Is there a gap in a four-state chain with the moves 01 ↔ 10, 13 ↔ 31 and 23 ↔ 32?

Each site of an infinite chain has the states |0⟩, |1⟩, |2⟩, |3⟩, and H = Σhᵢ, where hᵢ acts on 2 consecutive sites as P₁ + P₂ + P₃ + P₄, with orthogonal projectors on
P₁: |01⟩ − 3|10⟩
P₂: 3|13⟩ − 2|31⟩
P₃: |23⟩ − 2|32⟩
P₄: the span of |11⟩, |22⟩, |30⟩
Bound Δ, the infimum of the positive spectrum over all finite defects and domain walls between zero-energy states.

All bounds are rounded outwards (lower ones down, upper ones up). The percentage width comes from the printed bounds, as does the factor after “at least”, which is rounded down.

The moves conserve the counts N(1), N(2) and N(3). Up to period 3, the repeating patterns on which no term acts are 0, 3, 02, 12 and 002.

Upper bounds. H maps a finite defect in such patterns only to other shapes and positions of it, and any positive level among these is at least Δ (z is the Bloch phase per step, tried at ±1). A search of hundreds of defects for low levels gave these examples:
- …000 1 000… only hops, in steps of 1. On it 10H = 10 − 3z − 3z⁻¹. At z = 1 this is 2/5.
- …333 2 333… only hops, in steps of 1. On it 5H = 5 − 2z − 2z⁻¹. At z = 1 this is 1/5.
- …333 1 333… only hops, in steps of 1. On it 13H = 13 − 6z − 6z⁻¹. At z = 1 this is 1/13.
- …000 3 2121… reaches more than 1000 shapes. Keeping 3, 10, 40, 200, 1000 of them, always adding the narrowest neighbour (widths up to 3, 10, 40, 200, 1000), and minimizing ⟨H²⟩/⟨H⟩, which ignores zero modes, gives Δ ≤ 0.216, 0.0407, 0.00996, 0.007814, 0.0077258.

On 3 sites, h₁+h₂ splits the strings on which it acts into connected classes. Those with the lowest nonzero levels are:
001 010 100: [[1,−3,0], [−3,10,−3], [0,−3,9]]/10, eigenvalues 0, 7/10, 13/10
011 101 110: [[11,−3,0], [−3,10,−3], [0,−3,19]]/10, eigenvalues 7/10, 13/10, 2
013 031 103: [[103,−60,−39], [−60,40,0], [−39,0,117]]/130, characteristic polynomial x(130x² − 260x + 121), eigenvalues 0, 0.737, 1.26
113 131 311: [[22,−6,0], [−6,13,−6], [0,−6,17]]/13, eigenvalues 7/13, 19/13, 2
123 132 312: [[13,−26,0], [−26,97,−30], [0,−30,20]]/65, characteristic polynomial x(65x² − 130x + 29), eigenvalues 0, (65 − 6√65)/65, (65 + 6√65)/65
130 301 310: [[220,0,−60], [0,143,−39], [−60,−39,157]]/130, characteristic polynomial (x − 2)(130x² − 260x + 121), eigenvalues 0.737, 1.26, 2
133 313 331: [[9,−6,0], [−6,13,−6], [0,−6,4]]/13, eigenvalues 0, 7/13, 19/13
223 232 322: [[6,−2,0], [−2,5,−2], [0,−2,9]]/5, eigenvalues 3/5, 7/5, 2
230 320: [[6,−2], [−2,4]]/5, characteristic polynomial 5x² − 10x + 4, eigenvalues (5 − √5)/5, (5 + √5)/5
233 323 332: [[1,−2,0], [−2,5,−2], [0,−2,4]]/5, eigenvalues 0, 3/5, 7/5

Lower bounds. Let εₘ be the least nonzero level of m consecutive terms with open ends. Terms more than 1 apart commute, so their products are ≥ 0, and ‖h‖ ≤ 1. Squaring the block and adding its translates, as Knabe did, then gives Δ ≥ (mεₘ − 1)/(m − 1), which no length below makes positive. More flexibly, a semidefinite program makes Σᵢⱼhᵢhⱼ/(m − |i − j|) − γΣhᵢ/m + Y⊗1 − 1⊗Y ≥ 0 on the block, where Y acts on the excited states of m − 1 terms, within each class of strings that they connect. Over all translates Y cancels and only distant products are missing, so H² ≥ γH and Δ ≥ γ.
m | largest matrix | εₘ ≥ | in the class of | unknowns in Y | γ | seconds
2 | 3 | 0.2557 | 123 | 6 | fails (≈ −0.0042) | 0.03
3 | 6 | 0.1317 | 1230 | 61 | 0.00662 | 0.3
4 | 10 | 0.0895 | 12333 | 441 | 0.0077221 | 1
5 | 20 | 0.0609 | 121230 | 2873 | 0.0077221 | 9.8

What mattered at m = 4. Each version of that inequality is limited by a worst block state (uncertified), whose products at distance 0, 1, … add up to about the best γ, in units of its energy. With Y = 0 it has 15, 38, 35, 12% of its energy on successive terms, whereas Y forces equal shares.
version | % of its energy in the leading parts of h | products by distance | γ
Y = 0 | P₂: 50, P₃: 50 | 1.000, −1.215, 0.002, 0.0001 | none
no products beyond distance 1 | P₂: 60, P₃: 40 | 1.0000, −0.9997 | 0.000264
full | P₂: 50, P₃: 50 | 1.0000, −0.9923, ≈0, ≈0 | 0.0077221

So 0.0077221 ≤ Δ ≤ 0.0077258, a width of 0.048% of the upper bound. The level ε₅ exceeds Δ by a factor of at least 7.8.